Moment hierarchy for the spin-1/2 Heisenberg model on the J₁–J₂–J₃ square lattice, J = (1, 1, 1)

Spins 1/2 sit on the infinite J₁–J₂–J₃ square lattice. Its 2D cell has one site (A), and A(1,0) is A shifted by (1,0) cells. Each cell's six bonds form three symmetry classes:
class 1, J₁ = 1: A–A(1,0), A–A(0,1) (first neighbours, making a connected net)
class 2, J₂ = 1: A–A(1,1), A–A(1,−1) (second neighbours, making separate nets)
class 3, J₃ = 1: A–A(2,0), A–A(0,2) (third neighbours, making separate nets)
H = Σ J Sᵢ·Sⱼ counts each bond once, with ħ = 1. Bound the ground-state energy per site, e.

Bounds and proved ranges are rounded outwards (lower ends down, upper ends up), and a tiny safety margin can shift even round values. Gaps and percentages come from the printed numbers.

Let c₁, c₂, c₃ be the means of ⟨S·S⟩ over each class. Then e = 2c₁ + 2c₂ + 2c₃. Adding angular momenta shows 4c₃ ≥ −3/2 on a four-arm star (A, A(2,0), A(−2,0), A(0,2), A(0,−2)) and 4c₁ + 4c₂ + 2c₃ ≥ −3/2 on a 5-site simplex (A, A(1,0), A(−1,0), A(0,1), A(0,−1)). Multiplying by 0.25 and 0.5 and summing gives e ≥ −1.1250.

Any state bounds e from above. These repeat a unit along the given cell vectors, perhaps with commuting or disjoint gates on top, so that interval arithmetic can evaluate them on the infinite lattice.
optimized unit | repeated by | e ≤
eleven unentangled spins | (5,−6) (1,1) | −0.5407
eleven spins with 66 commuting gates exp(−iθSᶻSᶻ), one a bond, in local axes | (5,−6) (1,1) | −0.6958
one 14-site cluster | (3,4) (2,−2) | −0.6391
one 16-site cluster joined by four 4-site gates | (4,0) (1,4) | −0.6802

The matrix ⟨P†Q⟩ over any list of operators is positive semidefinite in every state. A ground state averaged over symmetries keeps its energy, so entries can be equated under translations and 8 point operations, and many vanish or coincide by spin symmetries and time reversal. Optimizing over the remaining entries, or moments, is a semidefinite program, whose dual certificate is verified in interval arithmetic. The list is centred on A, with 1 included, and reach is the sum of an operator's sites' distances from the centre, in bonds. For example, with A, A(1,0), A(1,1) as sites 0 to 2, the matrix's real part, summed over components, includes
P \ Q | S₀ | S₁ | S₂ | iS₀×S₁ | iS₀×S₂
S₀ | 3/4 | c₁ | c₂ | −c₁ | −c₂
S₁ | c₁ | 3/4 | c₁ | c₁ | 0
S₂ | c₂ | c₁ | 3/4 | 0 | c₂
iS₀×S₁ | −c₁ | c₁ | 0 | 3/8 − (1/2)c₁ | (1/2)c₁
iS₀×S₂ | −c₂ | 0 | c₂ | (1/2)c₁ | 3/8 − (1/2)c₂

rung | operators added (how many) | moments | e ≥ | relative gap to −0.6958 | uncertified c₁, c₂, c₃ | seconds
1 | Sᵢ to reach 1 (13) | 8 | −1.6251 | 134% | −0.13, 0.02, −0.71 | <0.1
2 | Sᵢ to reach 3 (85) | 48 | −1.6251 | 134% | −0.12, 0.02, −0.71 | <0.1
3 | Sᵢ·Sⱼ on bonds to reach 2 (42) | 102 | −1.1284 | 62% | −0.10, −0.01, −0.45 | 0.1
4 | Sᵢ×Sⱼ on bonds to reach 3 (114) | 429 | −0.8309 | 19% | −0.08, −0.03, −0.30 | 0.6
5 | rank-2 SᵢSⱼ on bonds to reach 2 (42) | 429 | −0.8309 | 19% | −0.08, −0.03, −0.30 | 0.6
6 | products of spins two steps apart to reach 2 (192) | 1188 | −0.8157 | 17% | −0.08, −0.03, −0.30 | 3
7 | Sᵢ to reach 5 (221); Sᵢ·Sⱼ on bonds to reach 6 (410); Sᵢ×Sⱼ on bonds to reach 4 (178); rank-2 SᵢSⱼ on bonds to reach 6 (410) | 5222 | −0.8064 | 16% | −0.08, −0.03, −0.30 | 160
Rank 2 is the symmetric traceless part of the tensor product, and pairs two steps apart get all three products. The levels of a four-arm star require 4c₃ ≥ −1.5, but rungs 1, 2 and 3 have −2.84, −2.84 and −1.80. Rung 4 has −1.20.

Starting from rung 6's −0.8157, each group of operators is either dropped or extended by one shell, and the extensions' gains were used to choose rung 7:
operators | e ≥ if dropped | next reach (how many) | moments | e ≥ if extended
Sᵢ | −0.8452 | 4 (145) | 1220 | −0.8099
Sᵢ·Sⱼ on bonds | −0.8158 | 3 (114) | 1456 | −0.8157
Sᵢ×Sⱼ on bonds | −0.8382 | 4 (178) | 1736 | −0.8155
rank-2 SᵢSⱼ on bonds | −0.8157 | 3 (114) | 1456 | −0.8157
products of spins two steps apart | −0.8309 | 3 (576) | 2653 | −0.8153
Dropping Sᵢ costs most, 0.0295 or 25% of that rung's gap. Of the extensions that were run, that of Sᵢ gains most, 0.0058 or 4.8% of that rung's gap. Adding Sᵢ·Sⱼ on bonds gained 0.4967 at first, but only 0.0001 of that is lost by dropping them now.

Rung 7 raises the −1.1250 worked out above to −0.8064, with a separate certificate that isn't printed. So −0.8064 ≤ e ≤ −0.6958, which is 0.1551 to 0.2657 below the unentangled state's −0.5407. Diagonalizing 17 sites with periods (4,3) (3,−2) gives an uncertified −0.7021. Minimizing and maximizing a mean under rung 6 and e ≤ −0.6958 bounds it too.
symmetry-averaged mean | rung 7, uncertified | best trial state | proved range
c₁ | −0.078 | −0.044 | −0.199 to 0.020
c₂ | −0.027 | −0.013 | −0.168 to 0.051
c₃ | −0.298 | −0.291 | −0.354 to −0.102
S·S on A–A(2,1) (2 steps) | 0.051 | not run | −0.033 to 0.118
S·S on A–A(2,2) (2 steps) | 0.166 | not run | −0.067 to 0.247
S·S on A–A(3,2) (3 steps) | −0.093 | not run | −0.257 to 0.115
S·S on A–A(4,1) (3 steps) | −0.032 | not run | not run
S·S on A–A(4,3) (4 steps) | 0.082 | not run | not run

At other values of J₂, rung 6 and a state with commuting gates, its repeating unit and angles chosen afresh for each row, give these bounds, beside the rung's uncertified means:
J₂ | e ≥ | e ≤ | relative gap | c₁ | c₂ | c₃ | S·S on A–A(2,1)
0.25 | −0.8065 | −0.6940 | 16% | −0.10 | 0.01 | −0.30 | 0.06
0.5 | −0.8036 | −0.6899 | 16% | −0.10 | 0.001 | −0.31 | 0.06
0.75 | −0.8063 | −0.6878 | 17% | −0.09 | −0.01 | −0.31 | 0.06
1.25 | −0.8348 | −0.7051 | 18% | −0.07 | −0.05 | −0.28 | 0.05
1.5 | −0.8715 | −0.7253 | 20% | −0.06 | −0.10 | −0.21 | 0.05
2 | −1.0990 | −0.8255 | 33% | −0.03 | −0.30 | 0.08 | 0.03